An electron in a layer with an electric field and Neumann walls: local-energy bounds

In effective atomic units, H = −½ d²/dz² + 5z acts in the 1D continuum region 0 < z < 1, with ∂ψ/∂z = 0 at z = 0 and ∂ψ/∂z = 0 at z = 1. The electric force is 5, towards the left wall. Bound E, the lowest level, from both sides.

Bounds, including intermediate ones, are rounded outwards (lower ones down, upper ones up). Gaps and shortfalls come from the printed numbers.

Since 5z ≥ 0, and the lowest level without it is at least 0, E ≥ 0.

Put z = x and write ψ = f(x). On 0 < x < 1,
  Hf = [−f″ + 10x f]/2.
The boundary conditions are f′(0) = 0 and f′(1) = 0. If f > 0 inside, E lies between the extremes of the local energy e = Hf/f (Barta).

Degree 0 allows:
  f = 1,
  f′ = 0,
  f″ = 0,
  e = 5x.
Expand both polynomials in x^j(1 − x)^(1 − j):
j | numerator | denominator | ratio
0 | 0 | 1 | 0.00
1 | 5 | 1 | 5.00
The denominators are positive, so f has no other zero and e is a weighted mean of the ratios. Rows 0 and 1 prove 0.00 ≤ E ≤ 5.00.

Degree 4 does better:
  f = 4 − 7x² + 6x³ − x⁴,
  f′ = −14x + 18x² − 4x³,
  f″ = −14 + 36x − 12x²,
  e = (7 + 2x + 6x² − 35x³ + 30x⁴ − 5x⁵)/(4 − 7x² + 6x³ − x⁴).
Expand both polynomials in x^j(1 − x)^(5 − j):
j | numerator | denominator | ratio
0 | 7 | 4 | 1.750
1 | 37 | 20 | 1.850
2 | 84 | 33 | 2.545
3 | 65 | 25 | 2.600
4 | 21 | 10 | 2.100
5 | 5 | 2 | 2.500
Rows 0 and 3 prove 1.750 ≤ E ≤ 2.600.

The next level is Δ ≈ 5.63 higher. Polynomials fitted to flatten e about a numerical solution's energy, checked exactly, give:
degree | lower | upper | gap/Δ | seconds
2 | 0.0 | 5.0 | 0.89 | 0.002
4 | 1.99 | 2.23 | 0.043 | 0.006
6 | 2.101 | 2.118 | 0.0030 | 0.009
8 | 2.10879 | 2.10943 | 1.1e-4 | 0.01
11 | 2.1091112 | 2.1091127 | 2.7e-7 | 0.02

At E ≈ 2.109 the eigenfunction's series begins 1 − 2.11x² + 1.67x³ + 0.741x⁴, and f/4 begins 1 − 1.75x² + 1.5x³ − 0.25x⁴. The printed f of degree 4 has ⟨z⟩ ≈ 0.3715, against 0.3527 for the eigenfunction (both uncertified). Its bounds are 0.15 Δ apart, while its mean energy is only 0.0014 Δ above E (from unrounded values). The comparison bound falls short of the best upper bound by 0.37 Δ (potential's minimum).

Local-energy bounds on the same level with ∂ψ/∂z = −σψ at z = 1:
σ | lower | upper
0 | 2.1091 | 2.1092
1 | 2.2471 | 2.2472
10 | 2.5167 | 2.5168
∞ (ψ = 0) | 2.6243 | 2.6244